Handy–Bessis bounds for a symmetric top in the potential 2 cos θ − 10 cos²θ + 50 cos⁴θ, with M = 1 and K = 2

A symmetric top, whose axis is at an angle θ to a field, has H = J² + V with V = 2 cos θ − 10 cos²θ + 50 cos⁴θ. Energies are in units of the rotational constant B, and leave out the constant (A − B)K². The angular momentum is M = 1 about the field and K = 2 about the axis, and J is not truncated. Bound the lowest level of this sector, E₀.

Bounds, including derived ones, are rounded outwards (lower ones down, upper ones up). Widths and widening factors come from the printed numbers.

Let z = cos θ, with a prime for d/dz. The lowest state has no node, so μₜ = ∫zᵗ Gψ dz, with G = (1 − z)^(1/2) (1 + z)^(3/2), are the moments of a positive measure. For a test function Gh, (H − E)Gh = GR with
  R = (z² − 1)h″ + (6z − 2)h′ + (50z⁴ − 10z² + 2z + 6 − E)h.
At E = E₀, ∫GRψ dz = 0. Taking h = zᵗ gives
  50μₜ₊₄ − 10μₜ₊₂ + 2μₜ₊₁ + [(t + 2)(t + 3) − E]μₜ − 2tμₜ₋₁ − t(t − 1)μₜ₋₂ = 0
With μ₀ = 1, in terms of E, μ₁, μ₂ and μ₃,
  μ₄ = −0.12 + 0.02E − 0.04μ₁ + 0.2μ₂
  μ₅ = 0.04 − 0.24μ₁ + 0.02Eμ₁ − 0.04μ₂ + 0.2μ₃
  μ₆ = 0.016 + 0.004E + 0.072μ₁ − 0.36μ₂ + 0.02Eμ₂ − 0.04μ₃
  μ₇ = (16 − E + 92μ₁ + 5Eμ₁ + 130μ₂ − 700μ₃ + 25Eμ₃)/1250

Their Hankel matrix must be positive, also when weighted by 1 − z². For instance,
  μ₂μ₄ − μ₃² = −0.12μ₂ + 0.02Eμ₂ − 0.04μ₁μ₂ + 0.2μ₂² − μ₃² ≥ 0
Where that fails, some h has R > 0, which the integral above forbids at E₀. At E = 6.3,
  h = −z² − 4z + 7
  h′ = −2z − 4
  h″ = −2
  R = −50z⁶ − 200z⁵ + 360z⁴ + 38z³ − 91.7z² − 4.8z + 7.9
R is positive for −1 < z < 1, with minimum 0.68 at z ≈ 0.388. As h > 0 too, the local energy E + R/h exceeds E, and E₀ > 6.3 (Barta).
At E = 7.4,
  h = z⁶ + z⁵ − 2.1z⁴ − 0.2z³ − 0.2z² − 1.5z + 2.328
  h′ = 6z⁵ + 5z⁴ − 8.4z³ − 0.6z² − 0.4z − 1.5
  h″ = 30z⁴ + 20z³ − 25.2z² − 1.2z − 0.4
  R = 50z¹⁰ + 50z⁹ − 115z⁸ − 18z⁷ + 77.6z⁶ − 40.6z⁵ + 5.34z⁴ + 6.88z³ − 2.4z² − 0.244z + 0.1408
R is positive for −1 < z < 1, with minimum 0.0059 at z ≈ −0.293. Also h > 0, so E₀ > 7.4.
At E = 9,
  h = z² + 0.1z − 0.9
  h′ = 2z + 0.1
  h″ = 2
  R = 50z⁶ + 5z⁵ − 55z⁴ + z³ + 20.2z² − 5.5z + 0.5
R is positive for −1 < z < 1, with minimum 0.11 at z ≈ 0.153. Here h changes sign at z ≈ 0.900. Kept only where h < 0, so that hR < 0, the test function is a trial state of energy below E, so E₀ < 9.
At E = 7.64,
  h = −z⁶ − 40z⁵ + 46z⁴ + z³ + 9.3z² + 26z − 43.8
  h′ = −6z⁵ − 200z⁴ + 184z³ + 3z² + 18.6z + 26
  h″ = −30z⁴ − 800z³ + 552z² + 6z + 18.6
  R = −50z¹⁰ − 2000z⁹ + 2310z⁸ + 448z⁷ − 139.36z⁶ − 540.4z⁵ − 270.44z⁴ + 212.96z³ + 46.948z² − 17.44z + 1.232
R is positive for −1 < z < 1, with minimum 0.11 at z ≈ 0.117. Here h changes sign at z ≈ −0.927, so E₀ < 7.64.
The table has the best bounds found as more moments are used, each with an exactly checked h. Diagonalization guides the search for E. The interval's width is relative to the first excitation energy in this sector, E₁ − E₀ ≈ 8.53.

moments up to | matrix size | E₀ | width | seconds
z⁴ | 3 | [4.8, 48.1] | 5.1 | 0.04
z⁶ | 4 | [6.6, 8.6] | 0.23 | 0.03
z⁸ | 5 | [6.7, 8.3] | 0.19 | 0.03
z¹⁰ | 6 | [7.42, 7.61] | 0.022 | 0.04
z¹² | 7 | [7.499, 7.543] | 0.0052 | 0.06
z¹⁴ | 8 | [7.5166, 7.5234] | 8.0×10⁻⁴ | 0.07
z¹⁶ | 9 | [7.51962, 7.52010] | 5.6×10⁻⁵ | 0.08
z²⁰ | 11 | [7.5198621, 7.5198642] | 2.5×10⁻⁷ | 0.1

With moments up to z¹⁰: leaving out the matrix weighted by 1 − z² widens the interval to [7.40, 7.76], by a factor of 1.9.

Perturbation theory about the free top multiplies its lowest state by 1 + h₁ + h₂ + …, with
  h₁ = (−471z − 255z² − 175z³ − 525z⁴)/378
  h₂ = (1190390154z + 1179378294z² + 1088713850z³ + 838683510z⁴ + 1524045726z⁵ + 817503750z⁶ + 345633750z⁷ + 573024375z⁸)/858161304
Its partial sums, of the terms as rounded, compare with the best bounds on E₀ as follows.

order | energy term | sum | (sum − nearer bound)/(E₁ − E₀)
0 and 1 | 620/63 ≈ 9.84 | 9.84 | 0.27
2 | ≈ −5.52 | 4.32 | −0.38
3 | ≈ 6.67 | 10.99 | 0.41
4 | ≈ −5.36 | 5.63 | −0.22
5 | ≈ −0.35 | 5.28 | −0.26
6 | ≈ 9.91 | 15.19 | 0.90

Let E* be the lowest level for M = 2. With test functions (1 + z)² h,
  R = (z² − 1)h″ + (6z − 4)h′ + (50z⁴ − 10z² + 2z + 6 − E)h
  50μₜ₊₄ − 10μₜ₊₂ + 2μₜ₊₁ + [(t + 2)(t + 3) − E]μₜ − 4tμₜ₋₁ − t(t − 1)μₜ₋₂ = 0
  μ₄ = −0.12 + 0.02E − 0.04μ₁ + 0.2μ₂
  μ₅ = 0.08 − 0.24μ₁ + 0.02Eμ₁ − 0.04μ₂ + 0.2μ₃
  μ₆ = 0.016 + 0.004E + 0.152μ₁ − 0.36μ₂ + 0.02Eμ₂ − 0.04μ₃
At E = 9.5,
  h = z⁴ − z³ + 0.3z² − 2z + 1.76
  h′ = 4z³ − 3z² + 0.6z − 2
  h″ = 12z² − 6z + 0.6
  R = 50z⁸ − 50z⁷ + 5z⁶ − 88z⁵ + 115.5z⁴ − 15.9z³ − 18.45z² + 2.12z + 1.24
R is positive for −1 < z < 1, with minimum 0.046 at z ≈ 0.480. Also h > 0, so E* > 9.5.
At E = 10.36,
  h = z⁶ − 3z⁵ + 1.7z⁴ + 0.2z³ − 0.06z² + 2z − 1.85
  h′ = 6z⁵ − 15z⁴ + 6.8z³ + 0.6z² − 0.12z + 2
  h″ = 30z⁴ − 60z³ + 20.4z² + 1.2z − 0.12
  R = 50z¹⁰ − 150z⁹ + 75z⁸ + 42z⁷ + 35.64z⁶ − 59.52z⁵ − 7.712z⁴ + 16.608z³ − 0.8784z² − 1.14z + 0.186
R is positive for −1 < z < 1, with minimum 0.012 at z ≈ −0.381. Here h changes sign at z ≈ −0.925, so E* < 10.36.
Moments up to z²⁰ put E* in [10.1798021, 10.1798075], and E* − E₀ in [2.6599379, 2.6599454].